Young-diagram inequalities for the SU(4) J₁–J₃ chain

For each n ∈ ℤ, the site aₙ has four states (colours), P swaps two sites, and

H = Σₙ [2 P(aₙ, aₙ₊₁) + 3 P(aₙ, aₙ₊₃)].

Bound the ground-state energy per site, e, in exact rationals.

Bounds are rounded outwards (lower ones down, upper ones up), but values after ≈ are rounded to the nearest. The gap and percentages come from the printed bounds.

Averaged over n, let x = ⟨P(aₙ, aₙ₊₁)⟩ and y = ⟨P(aₙ, aₙ₊₃)⟩, so that e = 2x + 3y. A block here is two groups of sites, with one coupling inside each and one between them. The sum P(A) of all swaps in a group equals Σ(column − row) over the boxes of its Young diagram, which has at most four rows and is written by row lengths. The swaps across are P(A; B) = P(A ∪ B) − P(A) − P(B), and α⊗β → γ gives the diagrams of A, B and A ∪ B. A block's lowest level is a linear inequality on the means, and a linear program combines these.

Single bonds give x ≥ −1 and y ≥ −1, so e ≥ −2 − 3 = −5. Such blocks of three or four gain nothing in x and y alone.

Blocks of five sites:
- P(a₁, a₃, a₅; a₂, a₄) is least for [21]⊗[11] → [2111], at −5 − 0 + 1 = −4, so 2x + y ≥ −2 (the last optimum had −3).
Then e = (2x + y) + 2y ≥ −2 − 2 = −4. An optimal point is x = −1/2, y = −1. Such blocks of six gain nothing in x and y alone.

Bring in the uncoupled p = ⟨P(aₙ, aₙ₊₂)⟩, which must cancel in the end:
- 2P(a₁, a₃, a₅; a₂, a₄) − P(a₂, a₄) is least for [111]⊗[2] → [2111], at 2(−5 + 3 − 1) − 1 = −7, tied with [21]⊗[11] → [2111] and [21]⊗[2] → [221], so 8x + 4y − p ≥ −7.
- P(a₁, a₂, a₃, a₅, a₇; a₄) is least for [221]⊗[1] → [2211], at −5 + 2 = −3, tied with [311]⊗[1] → [3111], so 2x + 2y + p ≥ −3.
Then e = (1/5)(8x + 4y − p) + (1/5)(2x + 2y + p) + (9/5)y ≥ −7/5 − 3/5 − 9/5 = −19/5 = −3.8. An optimal point is x = −2/5, y = −1, p = −1/5.

Bring in the uncoupled q = ⟨P(aₙ, aₙ₊₅)⟩ and r = ⟨P(aₙ, aₙ₊₆)⟩, which must cancel in the end:
- 3P(a₂, a₄, a₇; a₁) − P(a₂, a₄, a₇) is least for [111]⊗[1] → [1111], at 3(−6 + 3) − (−3) = −6, tied with [21]⊗[1] → [211] and [3]⊗[1] → [31], so 3x + 2y − p − q + 3r ≥ −6.
- 2P(a₁, a₄, a₅; a₂, a₇) − P(a₂, a₇) is least for [111]⊗[2] → [2111], at 2(−5 + 3 − 1) − 1 = −7, tied with [21]⊗[11] → [2111] and [21]⊗[2] → [221], so 2x + 4y + 4p − q + 2r ≥ −7.
- P(a₁, a₃, a₅, a₇; a₂, a₄) is least for [211]⊗[2] → [2211], at −5 + 2 − 1 = −4, tied with [22]⊗[11] → [2211], [22]⊗[2] → [222] and [31]⊗[11] → [3111], so 4x + 3y + q ≥ −4.
- 2P(a₁, a₇; a₄) − P(a₁, a₇) is least for [11]⊗[1] → [111], at 2(−3 + 1) − (−1) = −3, tied with [2]⊗[1] → [21], so 4y − r ≥ −3.
Then e = (64/525)(8x + 4y − p) + (52/525)(3x + 2y − p − q + 3r) + (29/525)(2x + 4y + 4p − q + 2r) + (27/175)(4x + 3y + q) + (214/525)(4y − r) ≥ −64/75 − 104/175 − 29/75 − 108/175 − 214/175 = −643/175 ≈ −3.6743. An optimal point is x = −71/175, y = −167/175, p = −11/175, q = 17/35, r = −143/175.

All two-group blocks of up to six among seven consecutive sites, with 6 unknowns, give e ≥ −552/151 ≈ −3.6556 from 6 inequalities, a separate certificate that is not printed. The uncoupled p, q and r were picked with hindsight, by trying subsets of the means in this program's certificate.

From above, take products of antisymmetrized blocks. A swap is −1 inside one, and between blocks its mean is the chance of equal colours. Periods of 1, 2, 3 and 4 sites were searched.
- Single sites, repeated every two sites: give colour 1 to a₁ and colour 2 to a₂. Then x = 0 and y = 0, so e ≤ 0.
- Pairs, repeated every four sites: antisymmetrize a₁a₄ in colours {1, 2} and a₃a₆ in colours {3, 4}. Then x = (2×0 + 2×1/2)/4 = 1/4 and y = (−2×1 + 2×0)/4 = −1/2, so e ≤ −1.
- Up to four sites, repeated every four sites: antisymmetrize a₁a₂a₃a₄ in a singlet. Then x = (−3×1 + 1/4)/4 = −11/16 and y = (−1 + 3×1/4)/4 = −1/16, so e ≤ −25/16 = −1.5625.

Numerically, weighted clusters of 8 sites certify e ≥ −3.257 (2 s), and a matrix-product state of bond dimension 32 certifies e ≤ −2.140 (4 s). The gap between the rational bounds −552/151 (from all two-group blocks) and −25/16 is 2.09, about 62% of the best upper bound's depth below the infinite-temperature energy of 1.25.

The matrix-product state has x = −0.539, y = −0.354, p = −0.047, q = 0.203 and r = 0.270 (uncertified).

With coupling J on the y bonds, e = 2x + Jy. Leaving out the uncoupled pairs, the inequalities above give:

J | optimal x, y | e ≥
0 to 1 | −1, 0 | −2
1 to 8 | −1/2, −1 | −1 − J